Weighted clusters for the spin-1/2 ring-exchange model on an eight-coordinated trigonal net, J = (1, 1), K = 0.5

Spins 1/2 sit on an infinite eight-coordinated trigonal net. Its 3D cell has three sites (A1 to A3), and A2(0,1,0) is A2 shifted by (0,1,0) cells. Each cell's twelve bonds form two symmetry classes:
class 1, J₁ = 1: A1–A2(0,1,0), A1–A2(1,−1,−1), A1–A3(1,0,0), A1–A3(−1,1,−1), A2–A3(−1,0,−1), A2–A3(0,1,1) (making sheets)
class 2, J₂ = 1: A1–A2, A1–A2(1,0,−1), A1–A3, A1–A3(0,1,−1), A2–A3(−1,0,0), A2–A3(0,1,0) (making a connected net)
H = Σ J Sᵢ·Sⱼ + K Σ R counts each bond once, with K = 0.5 and ħ = 1. Each cell has a term R on the rings A1–A2(0,1,0)–A1(0,1,0)–A2(1,0,−1), A1–A2(1,−1,−1)–A1(1,−1,−1)–A2(1,0,−1), A1–A3–A1(1,−1,1)–A3(1,0,0), A1–A3(0,1,−1)–A1(1,0,0)–A3(1,0,0), A2–A3(−1,0,0)–A2(0,0,1)–A3(0,1,1) and A2–A3(0,1,0)–A2(1,1,1)–A3(0,1,1). It is the cyclic permutation of the four spins plus its inverse. Bound the ground-state energy per site, e.

Bounds are rounded outwards (lower ones down, upper ones up). Unless stated otherwise, gaps and percentages come from the printed numbers.

Let c₁, c₂ be the means of ⟨S·S⟩ over each class and r that of ⟨R⟩ over the rings. Then e = 2c₁ + 2c₂ + r. One bond has S·S = −3/4, 1/4 at total spin 0, 1, with levels −0.75, 0.25. R lies between −2 and 2. Term by term, e ≥ −4 × 0.75 − 2 × 1 = −5.0000.

Any state bounds e from above. These repeat a unit along the given cell vectors, perhaps with commuting or disjoint gates on top, so that interval arithmetic can evaluate them on the infinite lattice.
optimized unit | repeated by | e ≤
twelve unentangled spins | (1,0,1) (1,−2,−1) (0,1,−1) | −0.5625 + 10⁻⁶
one 15-site cluster | (1,1,0) (1,0,2) (1,−1,−1) | −0.7218
one 12-site cluster joined by three 4-site gates | (1,0,1) (1,−2,−1) (0,1,−1) | −0.8053

For Anderson's cluster bound, spread one cell's total couplings, 6 for c₁, 6 for c₂ and 3 for r, over the matching terms in a cluster, to make an operator W. Averaged over its symmetry copies, ⟨W⟩ = 3e in the ground state, so e ≥ λ/3 for its lowest eigenvalue λ. The weights can be tuned, and other terms added with weights that cancel over equivalent places, since neither changes that average. These are six of 47 clusters tried with tuned weights, each the best trade-off of bound and simplicity in its size range, except V, picked as a weaker contrast:
I, a class-2 bond with four of its 14 neighbours: A1, A2, A1(0,−1,0), A2(0,1,0), A1(−1,1,1), A2(1,−1,−1)
II, a class-1 triangle with four of its 18 neighbours: A1, A2(0,1,0), A3(−1,1,−1), A2, A2(0,1,−1), A3(0,2,0), A1(−1,1,1)
III, a class-1 triangle with eight of its 18 neighbours: A1, A2(0,1,0), A3(−1,1,−1), A2, A2(0,1,−1), A3(0,2,0), A1(−1,1,1), A1(0,1,0), A3(−1,1,0), A2(1,0,−1), A2(−1,0,−1)
IV, A1 with its eight neighbours and four further sites: A1, A2(0,1,0), A3(1,0,0), A2(1,−1,−1), A3(−1,1,−1), A2, A3, A2(1,0,−1), A3(0,1,−1), A1(1,0,0), A1(−1,0,0), A1(0,1,0), A1(0,−1,0)
V, a class-1 bond with ten of its 13 neighbours and one further site: A1, A2(0,1,0), A2, A1(0,1,0), A2(1,0,−1), A1(−1,1,1), A3(1,0,0), A3(0,2,1), A2(1,−1,−1), A1(−1,2,1), A3(0,1,0), A3, A3(0,2,0)
VI, a class-1 triangle with ten of its 18 neighbours and one further site: A1, A2(0,1,0), A3(−1,1,−1), A2, A2(0,1,−1), A3(0,2,0), A1(−1,1,1), A1(0,1,0), A3(−1,1,0), A2(1,0,−1), A2(−1,0,−1), A1(−1,0,0), A3(0,1,−1), A2(0,0,−1)

The table has certified lower bounds on e, with the number of free weights in brackets. The gap is from a row's best bound to the best trial state's energy, relative to 1.0553, that state's depth below the infinite-temperature energy 0.25.
cluster | sites | bonds by class | equal weights | tuned weights | added pair terms | added four-site terms | gap | seconds
I | 6 | 4+3 | −2.6186 | −2.6181 (2) | none free | none free | 172% | 0.1
II | 7 | 5+4 | −2.5790 | −2.3936 (3) | none free | none free | 151% | 0.1
III | 11 | 7+8 | −2.2899 | −1.9492 (7) | −1.9184 (15) | −1.8431 (66) | 98% | 4
IV | 13 | 10+8 | −2.3689 | −1.7215 (3) | −1.7183 (7) | not run | 87% | 2
V | 13 | 9+8 | −2.6265 | −2.3189 (7) | −2.2399 (16) | not run | 136% | 3
VI | 14 | 7+12 | −2.4511 | −1.9456 (9) | −1.9153 (31) | not run | 105% | 6
On IV, tuned weights close 41% of the gap from −2.3689 and added pair terms 0.20%. The 11 sites of III beat the 13 of V by 0.3968.

Number the sites of IV from 1 to 13. Each row's terms share its weight evenly.
for | terms | equal weight | mean in a ground state of that W | tuned weight
c₁ | 1–2, 1–3, 1–4, 1–5 | 2.4 | −0.034 | 6.56
c₁ | 2–5, 3–4 | 1.2 | −0.022 | 0.5
c₁ | 6–13, 7–11, 8–12, 9–10 | 2.4 | −0.385 | −1.06
c₂ | 1–6, 1–7, 1–8, 1–9 | 3 | 0.003 | 6.47
c₂ | 2–12, 3–10, 4–13, 5–11 | 3 | −0.473 | −0.47
r | 1–2–12–8, 1–9–10–3, 11–5–1–7, 13–6–1–4 | 3 | −1.554 | 3
Equal weights let c₂ be −0.473 on 2–12 but 0.003 on the equivalent 1–6. Tuning gives these two terms the weights −0.12 and 1.6, and both means become −0.203 in a mixture of the tuned W's lowest states. For total Sᶻ = 1/2, 3/2, 5/2, 7/2, 9/2, W's lowest levels are −5.1647, −5.1634, −5.1634, −5.1634, −5.1634, and no other sector goes below the least of them. With these rounded weights, interval Cholesky factorization proves W ≥ −5.1647, so e ≥ −1.7216. The table's −1.7215 comes from a separate certificate, with the weights tuned to seven decimals.

That optimum still tells apart operators that the lattice makes equivalent. Added terms equalize the sets (a) and (b) in turn, each the best of up to four tried, using two of the four further free weights.
set | added terms | mean just before its turn | weight
(a) | S·S on 6–7, 8–9 | 0.086 | 0.06
(a) | S·S on 6–11, 7–13, 8–10, 9–12 | −0.050 | −0.06
(b) | S·S on 6–9, 7–8 | −0.093 | −0.07
(b) | S·S on 6–12, 7–10, 8–13, 9–11 | −0.056 | 0.07
The six earlier weights are now 6.54, 0.45, −0.99, 6.47, −0.47, 3. With this rounding, W ≥ −5.1569, so e ≥ −1.7190, a gain of 0.0026. With unrounded weights, the two steps bring 85% and 15% of the gain. The table's −1.7183 comes from a separate certificate, with all seven free weights tuned to seven decimals.

The best lower bound is the table's entry for IV with added pair terms, whose certificate isn't printed. So −1.7183 ≤ e ≤ −0.8053, which is 0.2428 to 1.1558 below the unentangled state's −0.5625.
uncertified mean | optimum of cluster IV | best trial state | difference × coefficient in e
c₁ | −0.1905 | −0.1320 | 0.1170
c₂ | −0.1984 | −0.1301 | 0.1366
r | −0.9405 | −0.2812 | 0.6593
The last column adds up to 0.9129, which differs from cluster IV's gap of 0.9130 owing to rounding.

Retuning cluster IV, without added terms, at other values of K gives these bounds, beside its uncertified means:
K | e ≥ | c₁ | c₂ | r
−0.1 | −1.1010 | −0.18 | −0.32 | 0.49
0.1 | −1.0622 | −0.18 | −0.31 | −0.41
0.3 | −1.3523 | −0.19 | −0.22 | −0.90
0.7 | −2.1183 | −0.16 | −0.16 | −1.05
0.9 | −2.5504 | −0.14 | −0.14 | −1.11
1.3 | −3.4829 | −0.09 | −0.09 | −1.20
Used as a trial state at another K, the original ground state has energy e + (2r)(K − 0.5), which can't be below that row's bound. Since e ≤ −0.8053, K = 1.3 gives r ≥ (−3.4829 + 0.8053)/1.6 ≥ −1.674 and K = −0.1 gives r ≤ (−1.1010 + 0.8053)/(−1.2) ≤ 0.247.